Weighted clusters for the spin-1/2 J–Q model on the body-centred tetragonal lattice, J = (1, 0.8), Q = 0.5

Spins 1/2 sit on the infinite body-centred tetragonal lattice (square layers, each over the squares' centres of the last). Its 3D cell has one site (A), and A(0,0,1) is A shifted by (0,0,1) cells. Each cell's six bonds form two symmetry classes:
class 1, J₁ = 1: A–A(0,0,1), A–A(1,−1,0) (in a layer, making sheets)
class 2, J₂ = 0.8: A–A(1,0,0), A–A(0,1,0), A–A(1,0,1), A–A(0,1,1) (between layers, making a connected net)
H = Σ J Sᵢ·Sⱼ − Q Σ R counts each bond once, with Q = 0.5 and ħ = 1. Each cell has a term R on the ring A–A(0,0,1)–A(1,−1,1)–A(1,−1,0). On a ring 1–2–3–4, R = Π₁₂Π₃₄ + Π₁₄Π₂₃, with the singlet projector Πᵢⱼ = 1/4 − Sᵢ·Sⱼ. Bound the ground-state energy per site, e.

Bounds are rounded outwards (lower ones down, upper ones up), and a tiny safety margin can shift even round values. Unless stated otherwise, gaps and percentages come from the printed numbers.

Let c₁, c₂ be the means of ⟨S·S⟩ over each class and r that of ⟨R⟩ over the rings. Then e = 2c₁ + 3.2 c₂ − 0.5 r. One bond has S·S = −3/4, 1/4 at total spin 0, 1, with levels −0.75, 0.25 in class 1; −0.6, 0.2 in class 2. R lies between 0 and 3/2. Term by term, e ≥ −3 × 0.75 − 4 × 0.6 = −4.6500.

Any state bounds e from above. These repeat a unit along the given cell vectors, perhaps with commuting or disjoint gates on top, so that interval arithmetic can evaluate them on the infinite lattice.
optimized unit | repeated by | e ≤
two unentangled spins | (1,0,0) (1,−1,1) (0,1,1) | −0.75 + 10⁻⁶
one 12-site cluster | (2,0,0) (1,−2,1) (0,2,2) | −0.9389
one 12-site cluster joined by three 4-site gates | (2,0,0) (1,−2,1) (0,2,2) | −1.0007

For Anderson's cluster bound, spread one cell's total couplings, 2 for c₁, 3.2 for c₂ and −0.5 for r, over the matching terms in a cluster, to make an operator W. Averaged over its symmetry copies, ⟨W⟩ = e in the ground state, so e ≥ λ for its lowest eigenvalue λ. The weights can be tuned, and other terms added with weights that cancel over equivalent places, since neither changes that average. These are six of 48 clusters tried with tuned weights, each the best trade-off of bound and simplicity in its size range, except V, picked as a weaker contrast:
I, a triangle with two of its 22 neighbours: A, A(1,0,0), A(0,1,0), A(1,0,1), A(0,1,1)
II, a class-1 square with four of its 26 neighbours and one further site: A, A(0,0,1), A(1,−1,1), A(1,−1,0), A(−1,0,1), A(0,1,2), A(−1,1,2), A(0,0,2), A(−1,1,1)
III, a class-1 bond with nine of its 18 neighbours: A, A(0,0,1), A(0,0,2), A(−1,0,0), A(0,−1,0), A(1,0,1), A(0,1,1), A(1,−1,0), A(−1,1,0), A(1,−1,1), A(−1,1,1)
IV, a triangle with ten of its 22 neighbours: A, A(1,0,0), A(0,1,0), A(0,0,−1), A(1,0,1), A(0,1,1), A(1,−1,0), A(−1,1,0), A(−1,0,−1), A(0,−1,−1), A(0,0,1), A(1,−1,−1), A(−1,1,−1)
V, A with its twelve neighbours: A, A(0,0,1), A(0,0,−1), A(1,−1,0), A(−1,1,0), A(1,0,0), A(−1,0,0), A(0,1,0), A(0,−1,0), A(1,0,1), A(−1,0,−1), A(0,1,1), A(0,−1,−1)
VI, A with its twelve neighbours and three further sites: A, A(0,0,−1), A(1,−1,0), A(−1,1,0), A(1,0,0), A(0,1,0), A(−1,0,−1), A(0,−1,−1), A(0,0,1), A(−1,0,0), A(0,−1,0), A(1,0,1), A(0,1,1), A(1,−1,−1), A(−1,1,−1), A(0,0,−2)

The table has certified lower bounds on e, with the number of free weights in brackets. The gap is from a row's best bound to the best trial state's energy, relative to 0.9382, that state's depth below the infinite-temperature energy −0.0625.
cluster | sites | bonds by class | equal weights | tuned weights | added pair terms | added four-site terms | gap | seconds
I | 5 | 4+4 | −1.7501 | none free | none free | none free | 80% | <0.1
II | 9 | 8+8 | −1.7819 | −1.4193 (6) | −1.3909 (11) | −1.3716 (46) | 40% | 0.5
III | 11 | 10+16 | −1.5890 | −1.2960 (8) | −1.2872 (15) | −1.2471 (154) | 26% | 26
IV | 13 | 13+22 | −1.6099 | −1.2404 (19) | −1.2293 (34) | not run | 24% | 6
V | 13 | 12+24 | −1.6819 | −1.4039 (2) | −1.4038 (3) | −1.3898 (14) | 41% | 2
VI | 16 | 17+28 | −1.5842 | −1.2206 (15) | −1.2158 (33) | not run | 23% | 58
On VI, tuned weights close 62% of the gap from −1.5842 and added pair terms 0.82%. The 11 sites of III beat the 13 of V by 0.1427.

Number the sites of VI from 1 to 16. Each row's terms share its weight evenly.
for | terms | equal weight | mean in a ground state of that W | tuned weight
c₁ | 1–2 | 2/17 | −0.517 | 0.444
c₁ | 1–3, 1–4 | 4/17 | −0.289 | 1.023
c₁ | 1–9 | 2/17 | −0.210 | 0.718
c₁ | 2–14, 2–15 | 4/17 | −0.285 | −0.115
c₁ | 2–16 | 2/17 | −0.218 | 0.136
c₁ | 3–14, 4–15 | 4/17 | −0.630 | −0.358
c₁ | 5–6, 7–8 | 4/17 | −0.474 | 0.035
c₁ | 5–12, 6–13, 7–10, 8–11 | 8/17 | −0.508 | 0.077
c₁ | 10–11, 12–13 | 4/17 | −0.467 | 0.04
c₂ | 1–5, 1–6, 1–7, 1–8 | 16/35 | −0.005 | 0.9
c₂ | 1–10, 1–11, 1–12, 1–13 | 16/35 | 0.004 | 1.008
c₂ | 2–5, 2–6, 2–7, 2–8 | 16/35 | −0.001 | 0.366
c₂ | 3–5, 3–8, 4–6, 4–7 | 16/35 | 0.046 | 0.301
c₂ | 3–11, 3–12, 4–10, 4–13 | 16/35 | −0.071 | 0.263
c₂ | 5–14, 6–15, 7–15, 8–14 | 16/35 | −0.062 | 0.063
c₂ | 9–10, 9–11, 9–12, 9–13 | 16/35 | −0.039 | 0.299
r | 2–1–3–14, 15–4–1–2 | −0.25 | 1.222 | −0.503
r | 6–13–12–5, 7–10–11–8 | −0.25 | 1.459 | 0.003
Equal weights let c₁ be −0.630 on 3–14 but −0.210 on the equivalent 1–9. Tuning gives these two terms the weights −0.18 and 0.72, and both means become −0.350 in a mixture of the tuned W's lowest states. For total Sᶻ = 0, 1, 2, 3, 4, W's lowest levels are −1.2209, −1.2209, −1.2206, −1.2205, −1.2205, and no other sector goes below the least of them. With these rounded weights, interval Cholesky factorization proves W ≥ −1.2210, so e ≥ −1.2210. The table's −1.2206 comes from a separate certificate, with the weights tuned to seven decimals.

That optimum still tells apart operators that the lattice makes equivalent. Added terms equalize the sets (a), (b) and (c) in turn, each the best of up to four tried, using 13 of the 18 further free weights.
set | added terms | mean just before its turn | weight
(a) | S·S on 2–10, 2–11, 2–12, 2–13 | 0.022 | −0.071
(a) | S·S on 3–6, 3–7, 4–5, 4–8 | 0.036 | 0.018
(a) | S·S on 3–10, 3–13, 4–11, 4–12 | 0.034 | 0.083
(a) | S·S on 5–9, 6–9, 7–9, 8–9 | 0.035 | 0.081
(a) | S·S on 5–15, 6–14, 7–14, 8–15 | 0.020 | −0.045
(a) | S·S on 5–16, 6–16, 7–16, 8–16 | 0.012 | −0.004
(a) | S·S on 10–15, 11–14, 12–14, 13–15 | −0.010 | −0.062
(b) | S·S on 1–14, 1–15 | 0.212 | −0.374
(b) | S·S on 2–3, 2–4 | 0.221 | 0.029
(b) | S·S on 3–9, 4–9 | 0.233 | 0.271
(b) | S·S on 5–13, 6–12, 7–11, 8–10 | 0.225 | 0.014
(b) | S·S on 14–16, 15–16 | 0.233 | 0.06
(c) | S·S on 1–16 | 0.208 | 0.004
(c) | S·S on 2–9 | 0.208 | −0.013
(c) | S·S on 3–4 | 0.208 | −0.017
(c) | S·S on 14–15 | 0.210 | 0.026
The 18 earlier weights are now 0.452, 1.089, 0.761, −0.175, 0.125, −0.42, 0.04, 0.082, 0.046, 1.028, 1.062, 0.329, 0.23, 0.277, −0.019, 0.293, −0.505, 0.005. With this rounding, W ≥ −1.2164, so e ≥ −1.2164, a gain of 0.0046. With unrounded weights, the three steps bring 31%, 49% and 20% of the gain. The table's −1.2158 comes from a separate certificate, with all 33 free weights tuned to seven decimals.

The best lower bound is the table's entry for VI with added pair terms, whose certificate isn't printed. So −1.2158 ≤ e ≤ −1.0007, which is 0.2507 to 0.4658 below the unentangled state's −0.75. Diagonalizing 15 sites with periods (2,1,2) (2,−1,−1) (1,−2,1) gives an uncertified −0.9018, which the upper bound rules out for the infinite lattice.
uncertified mean | optimum of cluster VI | best trial state | difference × coefficient in e
c₁ | −0.3523 | −0.3125 | 0.0796
c₂ | −0.0218 | −0.0067 | 0.0483
r | 0.8826 | 0.7083 | 0.0872
The last column adds up to 0.2151, which is cluster VI's gap.

Retuning cluster IV, without added terms, at other values of Q gives these bounds, beside its uncertified means:
Q | e ≥ | c₁ | c₂ | r
−0.1 | −0.7889 | −0.22 | −0.12 | 0.31
0.1 | −0.9061 | −0.32 | −0.06 | 0.74
0.3 | −1.0666 | −0.34 | −0.04 | 0.85
0.7 | −1.4196 | −0.34 | −0.03 | 0.91
0.9 | −1.6020 | −0.34 | −0.03 | 0.92
1.3 | −1.9719 | −0.34 | −0.02 | 0.93
Used as a trial state at another Q, the original ground state has energy e + (−r)(Q − 0.5), which can't be below that row's bound. Since e ≤ −1.0007, Q = 1.3 gives r ≤ (−1.9719 + 1.0007)/(−0.8) ≤ 1.214 and Q = −0.1 gives r ≥ (−0.7889 + 1.0007)/0.6 ≥ 0.353.